Two proposed lower bounds for 5 spin-polarized electrons in a 2D trap

In the 2D continuum and in oscillator units, 5 spin-polarized electrons have H = Σ (pᵢ² + rᵢ²)/2 + Σ 3/rᵢⱼ, with ten pairs. E is the lowest energy.
Test these claims.
(a) The oscillator shells give at least 11, and by convexity the classical potential energy is at least 45/15^(1/3), so E ≥ 11 + 45/15^(1/3).
(b) The ground state without repulsion, at 11, has a mean rᵢⱼ² of 5. By Jensen's inequality E ≥ 11 + 30/√5.

Final and intermediate bounds are rounded outwards (lower ones down, upper ones up) unless marked otherwise, with their coefficients rounded in the safe direction. The gap comes from the printed bounds.

1. A determinant. Fill the unit oscillator's orbitals, labelled by right and left circular quanta: (0,0) (1,0) (0,1) (2,0) (0,2) for all spins parallel. The pair distribution follows from the form factors ⟨a|e^(ik·r)|b⟩, quoted without e^(−x/2), where x = k²/2. Each mode contributes the Laguerre polynomial Lₙ(y) on the diagonal, and the squared modulus (m!/n!)y^(n−m)[Lₘ^(n−m)(y)]² between m < n quanta, with y = x/2. The squared form factors between different orbitals are x/2 for (0,0)(1,0), (0,0)(0,1); x²/8 for (0,0)(2,0), (0,0)(0,2); x²/4 for (1,0)(0,1); x − x²/2 + x³/16 for (1,0)(2,0), (0,1)(0,2); x³/16 for (1,0)(0,2), (0,1)(2,0); x⁴/64 for (2,0)(0,2).
The diagonal form factors sum to 5 − 3x + x²/4, whose square is 25 − 30x + 23x²/2 − 3x³/2 + x⁴/16.
Exchange removes the sum of all squared moduli, 5 + 2x² + x⁴/16.
Halving the rest, Σ⟨e^(ik·rᵢⱼ)⟩ = (10 − 15x + 19x²/4 − 3x³/4)e^(−x). By Fourier transformation, xʲe^(−x) adds to ⟨rˢ⟩ the Gaussian's value times (−s/2)(1 − s/2)…(j − 1 − s/2).
In Σ⟨1/rᵢⱼ⟩ the powers of x count as 1, 1/2, 3/4, 15/8 times √(π/2), which gives (10 − 15/2 + 57/16 − 45/32)·√(π/2) ≤ 5.8358.
No particle can lose a quantum, so the centre of mass is in its ground state, and the relative motion has the oscillator energy 6 + 4 = 10, half of it kinetic.

2. The upper bound. Stretching only the relative coordinates by t gives ⟨H⟩ ≤ 1 + 5/t² + 5t² + 17.508/t. At t = 1.36, E ≤ 25.83.

3. A bound that holds. 1/r is convex in r², so 1/r ≥ 3/(2d) − r²/(2d³) for any d > 0, which leaves a solvable oscillator. The sum of rᵢⱼ² is the particle number times the sum of squared distances from the centre of mass, so only the relative modes soften, to a frequency Ω. Here Ω² = 1 − 15/d³ and the constant is 45/d. Filling shells, the relative modes give at least 10Ω. At and near the optimized d:
d = 2.6: Ω = √(1 − 15/2.6³) ≥ 0.3828 and E ≥ 1 + 10·0.3828 + 45/2.6 ≥ 22.13
d = 2.9: Ω = √(1 − 15/2.9³) ≥ 0.6204 and E ≥ 1 + 10·0.6204 + 45/2.9 ≥ 22.72
d = 3.6: Ω = √(1 − 15/3.6³) ≥ 0.8237 and E ≥ 1 + 10·0.8237 + 45/3.6 ≥ 21.73

4. The claims.
(a) comes to 29.24 (rounded down), and is false: the trial state lies at least 3.41 below it. Both numbers use the whole trap.
(b) comes to about 24.42, which the bounds here don't decide. The argument fails. Jensen's inequality needs the mean rᵢⱼ² of the interacting state, which is free to expand.

Result: 22.72 ≤ E ≤ 25.83. The gap is 21.0% of the trial energy's rise above the free level, 25.83 − 11 = 14.83.